The low levels of Be₂He₂H¹²⁺ as a piece of the simple cubic lattice

Nuclei 1–5, of charges 2, 2, 4, 1, 4, are fixed at (0,1,1), (1,0,1), (1,1,0), (1,1,1) and (1,1,2), in units of 0.8. An electron in ℝ³, at distances r₁, …, r₅ from them, has H = −½Δ − 2/r₁ − 2/r₂ − 4/r₃ − 1/r₄ − 4/r₅ in atomic units. Which levels lie below −8.82, and in what order?

Bounds are rounded outwards (lower ones down, upper ones up). Gaps come from the printed bounds.

The point group C₂v makes the sites within {1,2} and {3,5} equivalent. Its 4 symmetry sectors are named here by a function that belongs to each, about the centroid, (s) being the invariant one. The second level of (s) is called 2(s). One s orbital on each of the 5 sites spans 3×(s), (z) and (x−y), and the 15 p orbitals span 5×(s), 4×(z), 4×(x−y) and 2×(z(x−y)).

The table gives the distances Rᵢⱼ and, from their unrounded values, the potential of the other charges Zⱼ and ⟨H⟩ (rounded up) in each nucleus's own 1s orbital.
site | to 1 | to 2 | to 3 | to 4 | to 5 | Σ Zⱼ/Rᵢⱼ | 1s energy
1 | 0 | 1.13 | 1.13 | 0.8 | 1.13 | 10.1 | −11.6
3 | 1.13 | 1.13 | 0 | 0.8 | 1.6 | 7.29 | −15.2
4 | 0.8 | 0.8 | 0.8 | 0 | 0.8 | 15.0 | −10.0

By Birman–Schwinger, the levels below −(4.2)²/2 are as many as the eigenvalues above 4.2 of Σ ZᵢPᵢₙ/n, where Zᵢ is site i's charge and Pᵢₙ projects on its shell n of Sturmians (hydrogen orbitals with exponent 4.2) in the inner product of −½Δ + 8.82. Past shell N, replacing 1/n by 0 can only lower that count, and by 1/(N+1) only raise it. The larger count is finite once 13/(N+1) < 4.2, from N = 3 on. Interval arithmetic gives these numbers of levels in each sector, and of states in all:
N | (s) | (z) | (x−y) | others | states | time
2 | ≥1 | ≥0 | ≥0 | ≥0 | ≥1 | 10 ms
3 | 1–5 | 1–4 | 0–2 | 0–1 | 2–12 | 40 ms
4 | 2–3 | 1–2 | 1 | 0 | 4–6 | 50 ms
6 | 3 | 1 | 1 | 0 | 5 | 90 ms
So exactly 5 states, not counting spin, lie below −8.82.

Moving the exponent from 4.2 until a count changes encloses each level E.
level | N=4 (0.2 s) | N=8 (0.5 s) | N=12 (3.6 s) | functions | last gap/(−E)
1(s) | [−17.8, −14.5] | [−16.21, −15.70] | [−16.07, −15.89] | 931 | 1%
2(s) | [−13.2, −9.9] | [−12.32, −11.85] | [−12.19, −12.02] | 931 | 1%
3(s) | [−10.2, −7.9] | [−9.82, −9.69] | [−9.788, −9.750] | 931 | 0.4%
1(z) | [−17.5, −12.3] | [−15.59, −14.80] | [−15.38, −15.10] | 811 | 2%
1(x−y) | [−11.2, −9.7] | [−10.845, −10.767] | [−10.823, −10.797] | 811 | 0.2%
Of 7 pairs of levels in different sectors, these columns order 3, 7 and 7. N = 12 proves 1(s) < 1(z) < 2(s) < 1(x−y) < 3(s).

The first excitation, to 1(z), costs between 0.510 and 0.970.

With all lengths times 2, N = 12 gives 1(s) in [−12.09, −11.11], 1(z) in [−12.08, −11.10], 2(s) in [−7.901, −7.830], 1(x−y) in [−7.069, −6.996] and 3(s) in [−6.670, −6.592]. These enclosures don't show that any pair changes order.